Ground-state bootstrap of a circuit of five Josephson junctions on four islands

Superconducting islands 1, 2, 3 and 4 and the ground, 0, are joined by the junctions 1–2, 1–4 (area 0.5), 2–0, 2–3 and 2–4 (flux phase π). A junction of the default area, 1, has capacitance C and Josephson energy 6, in units of e²/2C. A further capacitance 0.5C joins each of 1–0, 2–0, 3–0 and 4–0. H = 4nᵀc⁻¹n + V, where c is the capacitance matrix in units of C, nⱼ = −i ∂/∂φⱼ counts Cooper pairs, with no cut-off, and
  V = −6 cos φ₂ − 3 cos(φ₁ − φ₄) − 6 cos(φ₁ − φ₂) + 6 cos(φ₂ − φ₄) − 6 cos(φ₂ − φ₃).
Bound the ground energy E₀ on both sides.

Bounds, including derived ones, are rounded outwards (lower ones down, upper ones up). Gaps and growth factors come from the printed numbers.

Here c = [2, −1, 0, −0.5; −1, 4.5, −1, −1; 0, −1, 1.5, 0; −0.5, −1, 0, 2], so the charging energy is (128n₁² + 96n₁n₂ + 64n₁n₃ + 112n₁n₄ + 72n₂² + 96n₂n₃ + 96n₂n₄ + 152n₃² + 64n₃n₄ + 128n₄²)/45. The ground state is invariant under (φ₁, φ₂, φ₃, φ₄) → (−φ₁, −φ₂, −φ₃, −φ₄) and (φ₁, φ₄) → (φ₄ + π, φ₁ + π). For an angle θ, write i[H, θ] = 2κm with [θ, m] = i, and V′ = i[m, V]. The stationarity of m sin tθ is the recursion 2κt⟨m cos tθ m⟩ = ⟨V′ sin tθ⟩ − ½κt³⟨cos tθ⟩. For instance, at t = 1:
  θ = φ₁ − φ₄: κ = 3.2, m = 0.5n₁ − 0.5n₄, V′ = 3 sin(φ₁ − φ₄) + 3 sin(φ₁ − φ₂) − 3 sin(φ₂ − φ₄)
    ⟨m cos θ m⟩ = (15 − 16⟨cos(φ₁ − φ₄)⟩ − 15⟨cos(φ₁ − φ₂)⟩ + 15⟨cos(φ₂ − φ₄)⟩ − 15⟨cos(2φ₁ − 2φ₄)⟩ − 15⟨cos(2φ₁ − φ₂ − φ₄)⟩ + 15⟨cos(φ₁ + φ₂ − 2φ₄)⟩)/64
  θ = φ₁ − φ₂: κ = 104/45, m = (10n₁ − 3n₂ − 2n₃ + n₄)/13, V′ = (−18 sin φ₂ + 27 sin(φ₁ − φ₄) + 78 sin(φ₁ − φ₂) + 24 sin(φ₂ − φ₄) − 6 sin(φ₂ − φ₃))/13
    ⟨m cos θ m⟩ = (3510 + 810⟨cos φ₁⟩ − 1080⟨cos(φ₁ − φ₄)⟩ + 270⟨cos(φ₁ − φ₃)⟩ − 1352⟨cos(φ₁ − φ₂)⟩ + 1215⟨cos(φ₂ − φ₄)⟩ − 810⟨cos(φ₁ − 2φ₂)⟩ − 1215⟨cos(2φ₁ − φ₂ − φ₄)⟩ − 3510⟨cos(2φ₁ − 2φ₂)⟩ − 270⟨cos(φ₁ − 2φ₂ + φ₃)⟩ + 1080⟨cos(φ₁ − 2φ₂ + φ₄)⟩)/5408

For a real periodic F, H is the local energy ε = (H exp F)/exp F plus a positive form in the operators ∂ⱼ − ∂ⱼF. Take
  F = cos φ₂ + 0.2 cos(φ₁ − φ₄) + 0.8 cos(φ₁ − φ₂) − 0.8 cos(φ₂ − φ₄) + 0.9 cos(φ₂ − φ₃)
  ∂₁F = −0.2 sin(φ₁ − φ₄) − 0.8 sin(φ₁ − φ₂)
  ∂₂F = −sin φ₂ + 0.8 sin(φ₁ − φ₂) + 0.8 sin(φ₂ − φ₄) − 0.9 sin(φ₂ − φ₃)
  ∂₃F = 0.9 sin(φ₂ − φ₃)
  ∂₄F = 0.2 sin(φ₁ − φ₄) − 0.8 sin(φ₂ − φ₄)
  ε = (−3932 − 480 cos φ₁ − 4950 cos φ₂ − 540 cos φ₃ + 480 cos φ₄ − 2143 cos(φ₁ − φ₄) − 144 cos(φ₁ − φ₃) − 4382 cos(φ₁ − φ₂) + 900 cos 2φ₂ + 4382 cos(φ₂ − φ₄) − 3870 cos(φ₂ − φ₃) + 144 cos(φ₃ − φ₄) + 480 cos(φ₁ − 2φ₂) − 480 cos(2φ₂ − φ₄) + 540 cos(2φ₂ − φ₃) + 72 cos(2φ₁ − 2φ₄) + 288 cos(2φ₁ − φ₂ − φ₄) + 832 cos(2φ₁ − 2φ₂) − 288 cos(φ₁ + φ₂ − 2φ₄) + 144 cos(φ₁ − 2φ₂ + φ₃) − 512 cos(φ₁ − 2φ₂ + φ₄) + 832 cos(2φ₂ − 2φ₄) − 144 cos(2φ₂ − φ₃ − φ₄) + 1296 cos(2φ₂ − 2φ₃))/1125
A sum of squares proves ε ≥ −14.7, so E₀ ≥ −14.7.

At level L, an operator O combines products of up to L of V's exponentials, and of up to L − 1 with one nⱼ. Every state has ⟨O†O⟩ ≥ 0, and the ground state is stationary and has ⟨O†[H, O]⟩ ≥ 0 too. The least and greatest ⟨H⟩ that they allow bound E₀, by exactly checked semidefinite duals. The gap is from the lower bound to the best trial energy, relative to the zero-point energy, E₀ − min V ≈ 8.29.

L | operators | lower, from ⟨O†O⟩ alone | lower | upper | gap | seconds
1 | 15 | −13.76 | −13.51 | none | 0.097 | 0.2
2 | 99 | −12.802 | −12.727 | −10.58 | 0.0023 | 19

Trial states give E₀ ≤ −10.32 (a product state) and E₀ ≤ −12.708 (all |nⱼ| ≤ 9). With constraints left out at level 2:

restriction | lower | distance from the best trial energy grows by
no exponential multiplies an nⱼ | −12.92 | ×11
no product of two exponentials | −12.85 | ×7.5
no new operator uses φ₁ − φ₄ | −12.742 | ×1.8

The constraints bound other means too. The last two columns are uncertified.

mean of | certified at level 2, with ⟨H⟩ ≤ the trial energy | an optimum of ⟨O†O⟩ ≥ 0 at level 1 | product state
cos(φ₁ − φ₂) | [0.688, 0.714] | 0.69 | 0.58
cos(φ₁ − φ₄) | [−0.447, −0.400] | −0.33 | −0.43
cos φ₂ | [0.8157, 0.8235] | 0.82 | 0.89
cos(φ₂ − φ₃) | [0.744, 0.762] | 0.76 | 0.63

The mean of −3 cos(φ₁ − φ₄) is provably positive, so that term is frustrated. O = 0.5 sin(φ₁ − φ₄) − sin(φ₁ − φ₂) + sin(φ₂ − φ₄) has zero mean, ⟨O[H, O]⟩ ≤ 3.934 and ⟨O²⟩ ≥ 1.568, so E₁ − E₀ ≤ 2.509 (diagonalization gives 2.136). With a flux phase of 0 on junction 2–4 instead, level 2 and a trial state put E₀ in [−16.538, −16.521], lower by at least 3.79.